Density-matrix bounds for FBN⁻ as the B–N bond stretches, (8e, 7o)

The model geometry is linear, with these bond lengths in Å: B–N 1.27; B–F 1.36. From there B–N is set to r = 1.1, 1.27, 1.5, 1.8, 2.2, 2.5 and 3.2 Å, the pieces moving rigidly. At each point H is the Coulomb Hamiltonian of 8 electrons in the 7 natural orbitals of a ¹A₁ CASSCF/cc-pVDZ solution, with 7 inner orbitals (5 a₁, 1 b₁, 1 b₂) kept full. This finite model is defined by its integrals in double precision, and its lower bounds say nothing about the continuum.

Orbitals at 1.27 Å (C2v labels; main atomic weights):
1 (a₁): σ on N; N 2s 75%, N 2p 12%
2 (a₁): σ(B–N); N 2p 66%, B 2s 20%
3 (b₁), 4 (b₂): π(B–N); N 2p 62%, B 2p 36%
5 (b₁), 6 (b₂): π*(B–N); B 2p 55%, N 2p 37%
7 (a₁): σ*(B–N); B 2s 54%, N 2p 20%

E(r) is H's lowest singlet eigenvalue, in millihartree (mEh) from −178.577 hartree. The correlation energy will mean its depth below the restricted Hartree–Fock solution of H that is reached from Φ, the closed-shell determinant of these orbitals with most weight in that state. How do the lower bounds hold up along this path, and do MP2 or coupled cluster fall below them?

Energy bounds are rounded outwards (lower ones down, upper ones up), and MP2, CCSD and CCSD(T) energies towards E. The bounds' gaps, and the percentages that follow, come from the printed numbers.

⟨H⟩ is linear in the one- and two-electron density matrices (the moments), so its minimum under conditions that every state obeys is a lower bound, here certified in interval arithmetic. The minimizing moments are called the optimum. With annihilators a, occupations n = a†a and their total N, ⟨B†B⟩ ≥ 0 for any linear combination B of monomials aa (D), a†a† (Q) or a†a (G). For aaa (T1) or a†aa (T2), the three-electron terms cancel in ⟨B†B + BB†⟩ ≥ 0. The moments are spin-invariant, and obey the sum rules ⟨X(N − 8)⟩ = ⟨XS_z⟩ = 0 for X = 1 or a†a.

Full CI gives the trial state Ψ (¹A₁), which is numerically exact, so the gaps below are the lower bounds' own slack.
r | natural occupations | weight of Φ | correlation energy | E ≤
1.1 Å | 2.00 1.98 1.96 1.96 0.04 0.04 0.02 | 0.95 | 93.3 | −48.675
1.27 Å | 2.00 1.97 1.95 1.95 0.05 0.05 0.03 | 0.93 | 114 | −113.457
1.5 Å | 1.99 1.95 1.92 1.92 0.08 0.08 0.05 | 0.90 | 145 | −76.850
1.8 Å | 1.99 1.90 1.87 1.87 0.13 0.13 0.10 | 0.83 | 176 | 15.66
2.2 Å | 1.99 1.80 1.78 1.78 0.23 0.23 0.20 | 0.72 | 167 | 115.55
2.5 Å | 1.99 1.70 1.67 1.67 0.33 0.33 0.31 | 0.60 | 150 | 164.16
3.2 Å | 2.00 1.20 1.17 1.17 0.83 0.83 0.81 | 0.15 | 171 | 207.29

Lower bounds, with each gap as a share of the correlation energy:
r | DQ | DQG | DQG+T1 | DQG+T1+T2
1.1 Å | −465 (446%) | −53.01 (4.6%) | −51.26 (2.8%) | −49.049 (0.40%)
1.27 Å | −651 (472%) | −119.37 (5.2%) | −117.32 (3.4%) | −114.130 (0.59%)
1.5 Å | −803 (501%) | −85.89 (6.2%) | −83.26 (4.4%) | −78.215 (0.94%)
1.8 Å | −955 (552%) | 0.74 (8.5%) | 5.00 (6.1%) | 12.76 (1.6%)
2.2 Å | −1153 (760%) | 92.4 (14%) | 99.74 (9.5%) | 108.86 (4.0%)
2.5 Å | −1291 (970%) | 135.2 (19%) | 144.52 (13%) | 152.62 (7.7%)
3.2 Å | −1565 (1036%) | 186.1 (12%) | 192.66 (8.6%) | 195.36 (7.0%)
mean seconds | 0.03 | 0.05 | 0.1 | 0.5

Next is the DQG optimum, uncertified. An eigenvalue is the least value of a condition's mean square over B with coefficients of norm 1 (– if above −10⁻⁵). At 3.2 Å another singlet is so close that the optimum may resemble a mixture of states.
r | DQG gap | largest difference from Ψ's occupations | T1 eigenvalue | T2 eigenvalue | gap closed by T1
1.1 Å | 4.335 | 0.0033 | −0.0020 | −0.0030 | 40%
1.27 Å | 5.913 | 0.0057 | −0.0027 | −0.0040 | 35%
1.5 Å | 9.04 | 0.011 | −0.0050 | −0.0074 | 29%
1.8 Å | 14.92 | 0.017 | −0.012 | −0.018 | 29%
2.2 Å | 23.15 | 0.023 | −0.029 | −0.041 | 32%
2.5 Å | 28.96 | 0.024 | −0.046 | −0.068 | 32%
3.2 Å | 21.19 | 0.20 | −0.093 | −0.14 | 31%

At 1.27 Å, Ψ has the leading weights |2222000⟩ 0.935, |2211110⟩ 0.016, |2202200⟩ 0.012 (digits are occupations of that point's natural orbitals, in order). The DQG optimum violates T2, for example on orbitals 1 [σ on N] and 7 [σ*(B–N)]. For B = a†₁↓a₇↓a₁↑ (braces are anticommutators), {B†, B} = n₁↑(1−n₁↓)n₇↓ + (1−n₁↑)n₁↓(1−n₇↓) = n₁↓ − n₁↑n₁↓ + n₁↑n₇↓ − n₁↓n₇↓ has the mean 0.0003 in Ψ, but −0.0003 in that optimum. Alone, this inequality gives E ≥ −119.32, closing 0.8% of the gap.

That optimum also violates T1, for example on orbitals 1 [σ on N], 3, 4 [π(B–N)] and 5, 6 [π*(B–N)]. Take B₁ = a₄↑a₃↑a₁↑ and B₂ = a₆↑a₅↑a₁↑.
rounded mean of | Ψ | DQG
{B₁†, B₁} = n₁↑n₃↑n₄↑ + (1−n₁↑)(1−n₃↑)(1−n₄↑) = 1 − n₁↑ − n₃↑ − n₄↑ + n₁↑n₃↑ + n₁↑n₄↑ + n₃↑n₄↑ | 0.9493 | 0.9448
{B₂†, B₂} = n₁↑n₅↑n₆↑ + (1−n₁↑)(1−n₅↑)(1−n₆↑) | 0.0035 | 0.0016
{B₁†, B₂} = [n₁↑ + (1−n₁↑)]a†₃↑a†₄↑a₆↑a₅↑ = a†₃↑a†₄↑a₆↑a₅↑ | 0.0479 | 0.0496
In the last column the cross term's size exceeds the Cauchy–Schwarz limit √(0.9448×0.0016) = 0.0389. For B = B₁ − 14B₂, ⟨B†B + BB†⟩ = 0.9448 + 196×0.0016 − 28×0.0496 = −0.1304, against 0.2941 in Ψ. Alone, this 2×2 block gives E ≥ −119.35, closing 0.3% of the gap.

At 2.5 Å, where the DQG gap is largest in mEh, Ψ has the leading weights |2222000⟩ 0.602, |2112101⟩ 0.064, |2121011⟩ 0.064. The DQG optimum violates T2, for example on orbitals 2 [σ(B–N)] and 3, 4 [π(B–N)]. For B = a†₂↓a₄↑a₃↑, {B†, B} = (1−n₂↓)n₃↑n₄↑ + n₂↓(1−n₃↑)(1−n₄↑) = n₂↓ − n₂↓n₃↑ − n₂↓n₄↑ + n₃↑n₄↑ has the mean 0.039 in Ψ, but −0.029 in that optimum. Alone, this inequality gives E ≥ 135.5, closing 1.0% of the gap.

That optimum also violates T1, for example on orbitals 2 [σ(B–N)], 3 [π(B–N)], 5, 6 [π*(B–N)] and 7 [σ*(B–N)]. Take B₁ = a₇↑a₆↑a₃↓ and B₂ = a₆↑a₅↑a₂↓.
rounded mean of | Ψ | DQG
{B₁†, B₁} = n₃↓n₆↑n₇↑ + (1−n₃↓)(1−n₆↑)(1−n₇↑) = 1 − n₃↓ − n₆↑ − n₇↑ + n₃↓n₆↑ + n₃↓n₇↑ + n₆↑n₇↑ | 0.093 | 0.115
{B₂†, B₂} = n₂↓n₅↑n₆↑ + (1−n₂↓)(1−n₅↑)(1−n₆↑) | 0.065 | 0.004
{B₁†, B₂} = −[n₆↑ + (1−n₆↑)]a†₃↓a†₇↑a₅↑a₂↓ = −a†₃↓a†₇↑a₅↑a₂↓ | −0.061 | −0.054
In the last column the cross term's size exceeds the Cauchy–Schwarz limit √(0.115×0.004) = 0.021. For B = B₁ + 2B₂, ⟨B†B + BB†⟩ = 0.115 + 4×0.004 − 4×0.054 = −0.085, against 0.109 in Ψ. Alone, this 2×2 block gives E ≥ 135.4, closing 0.7% of the gap.

At 3.2 Å, Ψ has the leading weights |2222000⟩ 0.153, |2211110⟩ 0.096, |2112101⟩ 0.095. The DQG optimum violates T1, for example on orbitals 2 [σ(B–N)], 4 [π(B–N)], 6 [π*(B–N)] and 7 [σ*(B–N)]. Take B₁ = a₆↓a₄↑a₂↑ and B₂ = a₇↓a₇↑a₂↑.
rounded mean of | Ψ | DQG
{B₁†, B₁} = n₂↑n₄↑n₆↓ + (1−n₂↑)(1−n₄↑)(1−n₆↓) = 1 − n₂↑ − n₄↑ − n₆↓ + n₂↑n₄↑ + n₂↑n₆↓ + n₄↑n₆↓ | 0.043 | 0.022
{B₂†, B₂} = n₂↑n₇↑n₇↓ + (1−n₂↑)(1−n₇↑)(1−n₇↓) | 0.002 | −0.006
{B₁†, B₂} = [n₂↑ + (1−n₂↑)]a†₄↑a†₆↓a₇↓a₇↑ = a†₄↑a†₆↓a₇↓a₇↑ | 0.000 | −0.037
The last column's −0.006 for B₂ is already impossible, and the cross term makes it worse. For B = B₁ + B₂, ⟨B†B + BB†⟩ = 0.022 − 0.006 − 2×0.037 = −0.058, against 0.045 in Ψ. Alone, this 2×2 block gains next to nothing.

MP2, CCSD (iterated from the CISD amplitudes) and CCSD(T) are floating-point values for the same H, on the restricted Hartree–Fock solution that Φ relaxes to. A value below a lower bound is marked with the first rung that shows it. A ? means that the printed bounds do not decide. Unmarked values lie above E.
r | HOMO–LUMO gap (hartree) | MP2 | CCSD | CCSD(T)
1.1 Å | 0.96 | −42.1 | −47.89 | −48.07
1.27 Å | 0.79 | −109.5 | −111.97 | −112.25
1.5 Å | 0.63 | −79.8 < DQG+T1+T2 | −73.5 | −74.3
1.8 Å | 0.50 | 20.7 | 23.9 | 18.8
2.2 Å | 0.40 | 186.0 | 133.1 | 114.12 ?
2.5 Å | 0.34 | 243.3 | 191.5 | 163.24 ?
3.2 Å | 0.20 | 317.6 | 255.8 | 202.7 ?
MP2 is below this H's exact energy at 1.5 Å, by at least −78.215 − (−79.8) = 1.585 mEh (1.1% of the correlation energy).

One point's lower bound and another's upper bound enclose E(3.2 Å) − E(1.27 Å), which the trial energies put at 320.747.
conditions | at least | at most | width over that
DQG | 186.1 − (−113.457) = 299.557 | 207.29 − (−119.37) = 326.66 | 8.4%
DQG+T1 | 192.66 − (−113.457) = 306.117 | 207.29 − (−117.32) = 324.61 | 5.8%
DQG+T1+T2 | 195.36 − (−113.457) = 308.817 | 207.29 − (−114.130) = 321.42 | 3.9%
DQG proves that 1.27 Å is the lowest of these points in this orbital space, whereas DQ cannot rule out 1.1 Å, 1.5 Å, 1.8 Å, 2.2 Å, 2.5 Å or 3.2 Å.